Making a bootstrap see the offset charge of a loop of four Josephson junctions

Superconducting islands 1, 2 and 3 and the ground, 0, are joined by the junctions 1–0, 1–2, 2–3 (area 0.5) and 3–0 (area 0.5). A junction of the default area, 1, has capacitance C and Josephson energy 1, in units of e²/2C. A further capacitance 0.5C joins each of 1–2 and 2–3. H = 4(n − g)ᵀc⁻¹(n − g) + V, where c is the capacitance matrix in units of C, nⱼ = −i ∂/∂φⱼ counts Cooper pairs, with no cut-off, the offset charges are g = (0.5, 0.5, 0.5), and
  V = −cos φ₁ − 0.5 cos φ₃ − cos(φ₁ − φ₂) − 0.5 cos(φ₂ − φ₃).
Bound the ground energy E₀.

Bounds, including those on the charging energy, ε and the shift, are rounded outwards (lower ones down, upper ones up). Gaps and percentages come from the printed numbers.

Here c = [2.5, −1.5, 0; −1.5, 2.5, −1; 0, −1, 1.5], so the charging energy at g = 0 is (22n₁² + 36n₁n₂ + 24n₁n₃ + 30n₂² + 40n₂n₃ + 32n₃²)/7. With the offsets it is (22n₁² + 36n₁n₂ + 24n₁n₃ + 30n₂² + 40n₂n₃ + 32n₃² − 52n₁ − 68n₂ − 64n₃ + 46)/7. With uⱼ = exp(iφⱼ), n − g has the same commutators as n, so squares alone can't prove more than the ground energy at g = 0. But charges are integers, which makes each of these products P nonnegative:
  n₁(n₁ − 1), n₂(n₂ − 1), n₃(n₃ − 1), (n₁ + n₂ − 1)(n₁ + n₂ − 2), (n₁ + n₃ − 1)(n₁ + n₃ − 2), (n₂ + n₃ − 1)(n₂ + n₃ − 2), (n₁ − n₃)(n₁ − n₃ − 1), (n₁ − n₂)(n₁ − n₂ − 1), (n₂ − n₃)(n₂ − n₃ − 1), (n₁ + n₂ + n₃ − 1)(n₁ + n₂ + n₃ − 2)

Subtracting
  0.1n₁(n₁ − 1) + 0.3n₂(n₂ − 1) + 1.7n₃(n₃ − 1) + 1.5(n₁ + n₂ + n₃ − 1)(n₁ + n₂ + n₃ − 2)
leaves the charging energy (54n₁² + 75n₁n₂ + 15n₁n₃ + 87n₂² + 95n₂n₃ + 48n₃² − 99n₁ − 172n₂ − 103n₃ + 125)/35, which is at least 0.9 for all real n. Its offset can only raise the energy, so E₀ ≥ 0.9 + min ε, where ε is the local energy of any exp F under (54n₁² + 75n₁n₂ + 15n₁n₃ + 87n₂² + 95n₂n₃ + 48n₃²)/35 + V. Take
  F = 0.33 cos φ₁ + 0.23 cos φ₃ + 0.33 cos(φ₁ − φ₂) + 0.31 cos(φ₂ − φ₃)
  ∂₁F = −0.33 sin φ₁ − 0.33 sin(φ₁ − φ₂)
  ∂₂F = 0.33 sin(φ₁ − φ₂) − 0.31 sin(φ₂ − φ₃)
  ∂₃F = −0.23 sin φ₃ + 0.31 sin(φ₂ − φ₃)
  ε = (−194512 − 343600 cos φ₁ − 36650 cos φ₂ − 129200 cos φ₃ + 58806 cos 2φ₁ + 11385 cos(φ₁ + φ₃) − 30822 cos(φ₁ − φ₃) − 264400 cos(φ₁ − φ₂) − 102000 cos(φ₂ − φ₃) + 25392 cos 2φ₃ + 35937 cos(2φ₁ − φ₂) + 61380 cos(φ₁ + φ₂ − φ₃) − 122100 cos(φ₁ − φ₂ + φ₃) + 60720 cos(φ₁ − φ₂ − φ₃) + 713 cos(φ₂ − 2φ₃) + 71874 cos(2φ₁ − 2φ₂) + 19437 cos(φ₁ − 2φ₂ + φ₃) + 38440 cos(2φ₂ − 2φ₃))/700000
A sum of squares proves ε ≥ −1.32, so E₀ ≥ −0.42. On the charge states (0, 0, 1), (0, 1, 0), (0, 1, 1), (1, 0, 0), (1, 0, 1), (1, 1, 0),
  H = [2, −0.25, 0, 0, −0.5, 0; −0.25, 8/7, −0.25, −0.5, 0, −0.5; 0, −0.25, 16/7, 0, −0.5, 0; 0, −0.5, 0, 16/7, −0.25, 0; −0.5, 0, −0.5, −0.25, 8/7, −0.25; 0, −0.5, 0, 0, −0.25, 2],
and the vector (0.49, 1, 0.41, 0.41, 1, 0.49) gives E₀ ≤ 0.47.

Level L imposes ⟨O†O⟩ ≥ 0 on products of up to L of V's exponentials, or up to L − 1 and one charge, and ⟨O†PO⟩ ≥ 0 on products of up to L − 1. The duals are checked exactly. The gap is the distance to the best upper bound, relative to the shift E₀(g) − E₀(0) ≈ 0.701.

L | free moments | lower bound without P | with P | gap | seconds
1 | 38 | −0.77 | −0.30 | 0.80 | 0.04
2 | 340 | −0.4509 | 0.2195 | 0.062 | 6

A trial state with all |nⱼ| ≤ 9 gives E₀ ≤ 0.263. At g = 0, the last bound without P and a similar trial state put E₀(0) in [−0.4509, −0.4381], so the shift lies in [0.6576, 0.7139]. At level 2 the heaviest term with P is about 1.4 O†PO, with P = (n₁ + n₂ + n₃ − 1)(n₁ + n₂ + n₃ − 2) and O ≈ 1 − 0.1u₁ − 0.1u₁⁻¹, rounded to tenths and without any smaller terms.

kept at level 2 (selected cases) | lower bound | part of the full gain
no P | −0.4509 | 0%
only ⟨P⟩ ≥ 0 | 0.0337 | 72.3%
only single islands' P | 0.0971 | 81.7%
only P = n₁(n₁ − 1) | −0.3136 | 20.5%
only P = n₂(n₂ − 1) | −0.2891 | 24.1%
only P = n₃(n₃ − 1) | −0.0162 | 64.8%
only P = (n₁ + n₂ − 1)(n₁ + n₂ − 2) | −0.4509 | 0%
only P = (n₁ + n₃ − 1)(n₁ + n₃ − 2) | −0.4509 | 0%
only P = (n₂ + n₃ − 1)(n₂ + n₃ − 2) | −0.4509 | 0%
only P = (n₁ + n₂ + n₃ − 1)(n₁ + n₂ + n₃ − 2) | −0.1200 | 49.4%
everything | 0.2195 | 100%

The last optimum without P has ⟨n⟩ = g, and its least ⟨P⟩ is ⟨n₃(n₃ − 1)⟩ = −0.22, which no integer charge allows.

As the first offset varies, with the products P shifted to follow it:

g₁ | E₀, from level 2 and a trial state
0 | [0.035, 0.063]
0.1 | [0.041, 0.075]
0.2 | [0.073, 0.110]
0.3 | [0.127, 0.168]
0.4 | [0.188, 0.232]